Free energy of the spin-½ transverse-field Ising antiferromagnet on the edge-decorated diamond lattice with two types of bond at T = 2

The infinite edge-decorated diamond lattice has sites A to F in each cell (x,y,z). With a bare letter meaning cell 0, the bonds of type 1 are the translates of A–B, A–F(0,0,−1), B–C, B–D, C–F(0,−1,0) and D–F; those of type 2 are the translates of B–E(−1,0,0) and E–F. Each site has Pauli matrices X, Y, Z, and H is the sum of XᵢXⱼ over bonds of type 1, (1/2) XᵢXⱼ over bonds of type 2 and −Zᵢ over sites. Bound f = −T ln tr e^(−H/T) per site.

Bounds are rounded outwards (lower ones down, upper ones up). Gaps and their scale Δ come from the printed numbers, and Δ is rounded up.

Cover the lattice with copies of a tile of N sites. The product of their Gibbs states gives Nf ≤ −T ln tr e^(−H_tile/T) + ⟨cut bonds⟩ (Gibbs–Bogoliubov). For a lower bound, put bonds related by H's symmetries in one class, and divide each coupling in the tile by the share of its class that the tiles keep. H is then the mean of that tiling's symmetric images, and as f is concave in H, Nf is at least the scaled tile's free energy.

The tile 1 = A, 2 = B, 3 = C, 4 = D, 5 = E, 6 = F has the trace e^(3.56) + e^(3.31) + e^(2.71) + e^(2.46) + e^(2.39) + … ≈ 204.95, and the cut bonds average zero, so f ≤ −1.7742. Scaling 1–2, 2–3, 2–4, 4–6 by 3/2 and 5–6 by 2 makes the trace e^(4.34) + e^(4.26) + e^(3.32) + e^(3.24) + e^(2.84) + … ≈ 362.2, so f ≥ −1.9641.

Now order the sites by z, then y, then x, then letter. Give each a shield, a few earlier sites, and let h be its bonds to earlier sites plus its field. By strong subadditivity, f is at least the mean over sites of ⟨h⟩ − T[S(site and shield) − S(shield)]. Each term alone is at least −T ln λmax(R), where R is e^(−h/T) traced over the site.
A has the earlier neighbour F(0,0,−1), and R = 2.521. Its shield then grows by E(−1,0,0), F(0,−1,0), F(0,1,−1).
B has the earlier neighbours A, E(−1,0,0), and R has eigenvalues 2.321 (×2), 2.869 (×2). Its shield then grows by F(0,−1,0), F(0,1,−1).
C has the earlier neighbours B, F(0,−1,0), and R has eigenvalues 2.255 (×2), 3.386 (×2).
D has the earlier neighbour B, and R = 2.521. Its shield then grows by F(0,1,−1), F(1,−1,0), F(1,0,−1).
E has no earlier neighbour, and R = 2.255. Its shield then grows by D, F(1,−1,0), F(1,0,−1), F(0,1,−1).
F has the earlier neighbours E, D, and R has eigenvalues 2.321 (×2), 2.869 (×2). Its shield then grows by F(0,1,−1), F(0,2,−1).
So −(1/3) ln(2.521 × 2.869 × 3.386 × 2.521 × 2.255 × 2.869) gives f ≥ −2.00. The Markov entropy decomposition instead minimizes that mean over density matrices that agree wherever their images under H's symmetries overlap, with shields grown to k sites. Its gap to the best tiling's f ≤ −1.7742 is given relative to Δ = 0.469, the most that the best lower bound lets f lie below −T ln 2.
k | unknown averages | f ≥ | gap/Δ | time
1 | 27 | −1.8946 | 26% | 0.2 s
2 | 60 | −1.8921 | 25% | 0.2 s
3 | 254 | −1.8577 | 18% | 0.4 s
4 | 1070 | −1.8551 | 17% | 3 s

These are some uncertified averages in the density matrices that attain those bounds, with a dash where none of them holds the sites.
average | k = 1 | k = 2 | k = 4
⟨XX⟩ on A, B | −0.485 | −0.483 | −0.415
⟨XX⟩ on B, E(−1,0,0) | −0.266 | −0.239 | −0.222
⟨Z⟩ on A | 0.396 | 0.396 | 0.405
⟨Z⟩ on B | 0.350 | 0.351 | 0.377
⟨Z⟩ on E | 0.443 | 0.445 | 0.444
⟨XX⟩ on A, E(−1,0,0) | 0.209 | 0.153 | 0.104
⟨XX⟩ on F(0,0,−1), E(−1,0,0) | – | −0.152 | −0.060
⟨XX⟩ on B, F(0,−1,0) | 0.884 | 0.883 | 0.191
⟨XX⟩ on D, F(0,1,−1) | – | 0 | −0.091

For comparison, the high-temperature series −T ln 2 − (25/24)T⁻¹ + (305/576)T⁻³ is no bound. It is set beside the bounds on f here.
T | k = 3 ≥ | tiles ≤ | series
8 | −5.675 | −5.651 | −5.674
4 | −3.026 | −2.980 | −3.025
2 | −1.858 | −1.774 | −1.841
1 | −1.477 | −1.331 | −1.205
1/2 | −1.422 | −1.216 | 1.806